Frustrating spins 1/2 on a ring of 3 diamonds

All 9 sites have spin s = 1/2. H = Σ J Sᵢ·Sⱼ over 15 bonds:
J = 3 on 2–3, 5–6, 8–9
J = 2 on 1–2, 1–9, 2–4, 4–6, 6–7, 7–9
J = x on 1–3, 1–8, 3–4, 4–5, 5–7, 7–8
As x rises from 0, bound the first point x* at which the ground state's total spin changes.

Bounds are rounded outwards (lower ones down, upper ones up), and the intercepts and slopes of the states' lines are rounded up. Percentages come from the printed bounds.

Write H = A + xB. For x ≤ 0, Lieb–Mattis applies to the sublattices {1,3,4,5,7,8} and {2,6,9}, of spins 6×1/2 = 3 and 3×1/2 = 3/2, so S = 3/2. Let E be the lowest energy with S = 3/2, and F that of the other 4 sectors. Certified diagonalization (<0.1 s) gives, at x = 0:
S | multiplets | energy ≥ | slope ⟨B⟩ ≤
1/2 | 42 | −7.941 | 0.780
3/2 | 48 | −8.793 | 1.296
5/2 | 27 | −4.810 | 1.418
7/2 | 8 | −0.053 | 1.471
9/2 | 1 | 5.249 | 1.501

Split B into solvable pieces, with S(…) summing spins:
  S₃·S(1,4) ≥ −(1/2)×(1 + 1) = −1; likewise S₅·S(4,7) and S₈·S(1,7)
So B ≥ −3×1 = −3. By Weyl, F ≥ −7.941 − 3x while E's state at x = 0 gives E ≤ −8.792 + 1.296x, so x* ≥ 0.851/4.296 ≥ 0.198.

E and F are concave, so they lie above their chords and below their states' lines ⟨A⟩ + x⟨B⟩. The spin holds while one of E's lines is under F's chords, and has changed once one of F's lines is under E's chords. A coarse scan first finds the spin changed at x = 2, so start there.
x = 2: E ≥ −6.751 with line −6.749 + 0.001x, and F ≥ −7.751 (S = 1/2) with line −5.749 − 1x.
  −8.792 + 1.296x minus F's chord is −0.851 at 0 and 1.551 at 2, so x* ≥ 2×0.851/2.402 ≥ 0.70.
  −5.749 − 1x minus E's chord is 3.044 at 0 and −0.998 at 2, so x* ≤ 2×3.044/4.042 ≤ 1.51.
x = 1: E ≥ −7.551 with line −8.708 + 1.158x, and F ≥ −7.236 (S = 1/2) with line −7.683 + 0.449x.
  [0, 1] is safe: at worst, at 1, −7.550 < −7.236.
  −8.708 + 1.158x minus F's chord is −0.314 at 1 and 1.359 at 2, so x* ≥ 1 + 1×0.314/1.673 ≥ 1.18.
  −5.749 − 1x minus E's chord is 0.802 at 1 and −0.998 at 2, so x* ≤ 1 + 1×0.802/1.8 ≤ 1.45.
x = 1.5: E ≥ −7.023 with line −8.383 + 0.908x, and F ≥ −7.374 (S = 1/2) with line −6.373 − 0.667x.
  −8.708 + 1.158x minus F's chord is −0.314 at 1 and 0.403 at 1.5, so x* ≥ 1 + 0.5×0.314/0.717 ≥ 1.218.
  −6.373 − 0.667x minus E's chord is 0.511 at 1 and −0.3505 at 1.5, so x* ≤ 1 + 0.5×0.511/0.8615 ≤ 1.297.
x = 1.25: E ≥ −7.272 with line −8.606 + 1.069x, and F ≥ −7.234 (S = 1/2) with line −6.771 − 0.369x.
  [1, 1.25] is safe: at worst, at 1.25, −7.269 < −7.234.
  −8.606 + 1.069x minus F's chord is −0.03575 at 1.25 and 0.3715 at 1.5, so x* ≥ 1.25 + 0.25×0.03575/0.40725 ≥ 1.2719.
  −6.771 − 0.369x minus E's chord is 0.03975 at 1.25 and −0.3015 at 1.5, so x* ≤ 1.25 + 0.25×0.03975/0.34125 ≤ 1.2792.
x = 1.283: E ≥ −7.2368 with line −8.5867 + 1.0523x, and F ≥ −7.2462 (S = 1/2) with line −6.7113 − 0.4168x.
  −8.5867 + 1.0523x minus F's chord is −0.037325 at 1.25 and 0.0096009 at 1.283, so x* ≥ 1.25 + 0.033×0.037325/0.0469259 ≥ 1.2762.
  −6.7113 − 0.4168x minus E's chord is 0.0397 at 1.25 and −0.0092544 at 1.283, so x* ≤ 1.25 + 0.033×0.0397/0.0489544 ≤ 1.2768.

So 1.2762 ≤ x* ≤ 1.2768. The width is 0.047% of the lower end, and Weyl's bound reached 16% of that end. To first order in x, S = 1/2 would cross at (−7.941 + 8.793)/(1.296 − 0.78) ≈ 1.65. Classical spins start to cant near 0.857. Further diagonalization finds a ground state with S = 1/2 at x = 1.28, 2, 3, 4, 6, 10 and 20.